Exactly solvable pieces for the SU(3) Heisenberg model on the diamond-decorated body-centred cubic lattice, J = (1, 1)

SU(3) spins, each with three colours, sit on the infinite body-centred cubic lattice with every bond replaced by a bonded pair of sites, each joined to both its ends. Its 3D cell has nine sites (A, B1 to B8), and B1(1,0,0) is B1 shifted by (1,0,0) cells. Each cell's 20 bonds form two symmetry classes:
class 1, J₁ = 1: A–B1, A–B1(1,0,0), A–B2, A–B2(−1,−1,−1), A–B3, A–B3(0,0,1), A–B4, A–B4(0,1,0), A–B5, A–B5(0,0,1), A–B6, A–B6(0,1,0), A–B7, A–B7(1,0,0), A–B8, A–B8(−1,−1,−1) (making a connected net)
class 2, J₂ = 1: B1–B7, B2–B8, B3–B5, B4–B6 (making dimers)
H = Σ J Pᵢⱼ counts each bond once, and Pᵢⱼ swaps two sites' colours. Bound the ground-state energy per site, e.

Decimal bounds are rounded outwards (lower ones down, upper ones up). Gaps and percentages come from the printed numbers.

Let pₖ be the mean of ⟨P⟩ over class k. The classes have 16/9 and 4/9 bonds per site, so e = (16/9)p₁ + (4/9)p₂. An operator inequality on a small piece, averaged over its symmetry copies, constrains p₁ and p₂ in any state. Minimizing e under such constraints gives a lower bound. A piece's sites are numbered as listed. The sum C of all swaps within a set equals Σ (column − row) over the boxes of its Young diagram, which has at most three rows, and subsets' diagrams combine by the Littlewood–Richardson rule. Diagrams are given by row lengths, in the order of the C terms.

Single bonds allow −1 ≤ p₁, p₂ ≤ 1, so e ≥ −20/9, with the optimum p = (−1, −1).

Stars.
(a) On the 16-arm star {A, B1, B2, B3, B4, B5, B6, B7, B8, B1(1,0,0), B3(0,0,1), B4(0,1,0), B5(0,0,1), B6(0,1,0), B7(1,0,0), B2(−1,−1,−1), B8(−1,−1,−1)}, the sum of the 16 swaps = C(1…17) − C(2…17) has minimum −2, at [8,8,1] [8,8] (C = 46, 48), [9,7,1] [9,7] (C = 48, 50), [10,6,1] [10,6] (C = 52, 54) and others, and next −1. Its 16 bonds of class 1 give 16p₁ ≥ −2, which the last optimum's −16 violates.
By p₂ ≥ −1 and (a), e = (4/9)p₂ + (1/9)(16p₁) ≥ −4/9 − 2/9 = −2/3, now at p = (−1/8, −1).

Simplices gain nothing, as p = (−1/8, −1) still satisfies the one inequality kept for these pieces: 2p₁ + p₂ ≥ −3, from equal weights on the triangle {A, B1, B7}.

Complete multipartite pieces.
(b) On the square {A, A(1,0,0), B1(1,0,0), B7(1,0,0)} (opposite corners first), P₁₃+P₁₄+P₂₃+P₂₄ = C(1…4) − C(3,4) − C(1,2) has minimum −2, at [2,1,1] [2] [1,1] (C = −2, 1, −1) and [2,2] [2] [2] (C = 0, 1, 1), up to swapping like groups of sites, and next 0, for example at [2,1,1] [1,1] [1,1] (C = −2, −1, −1). Its four bonds of class 1 give 4p₁ ≥ −2, which the last optimum's −1/2 satisfies.
They gain nothing, as p = (−1/8, −1) still satisfies the one inequality kept for these pieces.

Pieces with weighted inner bonds.
(c) On the braced square {B1, B7, A, A(−1,0,0)}, 3(P₂₃+P₂₄) + P₁₂+P₁₃+P₁₄ = C(1…4) + 2C(2…4) − 3C(3,4) has minimum −5, at [2,1,1] [1³] [1,1] (C = −2, −3, −1) and [2,1,1] [2,1] [2] (C = −2, 0, 1), and next −3, at [2,2] [2,1] [2] (C = 0, 0, 1). Its bonds 1–3, 1–4, 2–3, 2–4 (class 1) and 1–2 (class 2), counted with their weights, give 8p₁ + p₂ ≥ −5, which the last optimum's −2 satisfies.
They gain nothing, as p = (−1/8, −1) still satisfies all 9 inequalities kept for these pieces. The others aren't listed here.

Trial states give upper bounds.
A group of n sites, antisymmetrized in n colours, has P = −1 inside. Between groups of n and m sites with s colours in common, ⟨P⟩ = s/(nm).
Colour {A, B2, B8} with 1,2,3, {B1, B7} with 1,2, {B3, B5} with 1,2 and {B4, B6} with 1,2, and repeat in every cell. Then p₁ = (2 × (−1) + 14 × 1/3)/16 = 1/6 and p₂ = −1, so e ≤ −4/27 < −0.1481.
Random colours have e = 20/27, and the trial state gains 8/9 on that.

Each row keeps the pieces above it, except in the last column. Gaps run from the exact fractions above to the −4/27 of the trial state, relative to that gain.
pieces added | inequalities kept for these pieces (the strongest for each left side) | e ≥ | gap | e ≥ from these and single bonds
single bonds | 4 | −2.2223 | 233% | −2.2223
stars | 3 | −0.6667 | 58% | −0.6667
simplices | 1 | −0.6667 | 58% | −2.2223
complete multipartite pieces | 1 | −0.6667 | 58% | −1.3334
pieces with weighted inner bonds | 9 | −0.6667 | 58% | −1.3334
The last column also rests on:
  for complete multipartite pieces, e = (4/9)p₂ + (4/9)(4p₁) ≥ −4/9 − 8/9 = −4/3
  for pieces with weighted inner bonds, e = (2/9)p₂ + (2/9)(8p₁ + p₂) ≥ −2/9 − 10/9 = −4/3
Of the inequalities kept in all rows together, ten aren't printed above, as no bound in the table needs them.

So −0.6667 ≤ e ≤ −0.1481. The trial state leaves slack 0 in p₂ ≥ −1 and 14/3 in (a). Multiplied by 4/9 and 1/9, that is 0% and 100% of the gap of 14/27. With e ≤ −4/27, single bonds and the lettered inequalities force −0.125 ≤ p₁ ≤ 0.167; p₂ ≤ 0.167.

With unweighted pieces alone, the bound depends on the number of colours as follows:
colours | inequalities that decide | e ≥
2 | 16p₁ ≥ −1 (16-arm star); 2p₁ + p₂ ≥ 0 (triangle) | −1/18
3 | p₂ ≥ −1 (bond); 16p₁ ≥ −2 (16-arm star) | −2/3
4 | p₂ ≥ −1 (bond); 16p₁ ≥ −3 (16-arm star) | −7/9
5 | p₂ ≥ −1 (bond); 16p₁ ≥ −4 (16-arm star) | −8/9
6 | p₂ ≥ −1 (bond); 16p₁ ≥ −5 (16-arm star) | −1
8 | p₂ ≥ −1 (bond); 16p₁ ≥ −7 (16-arm star) | −11/9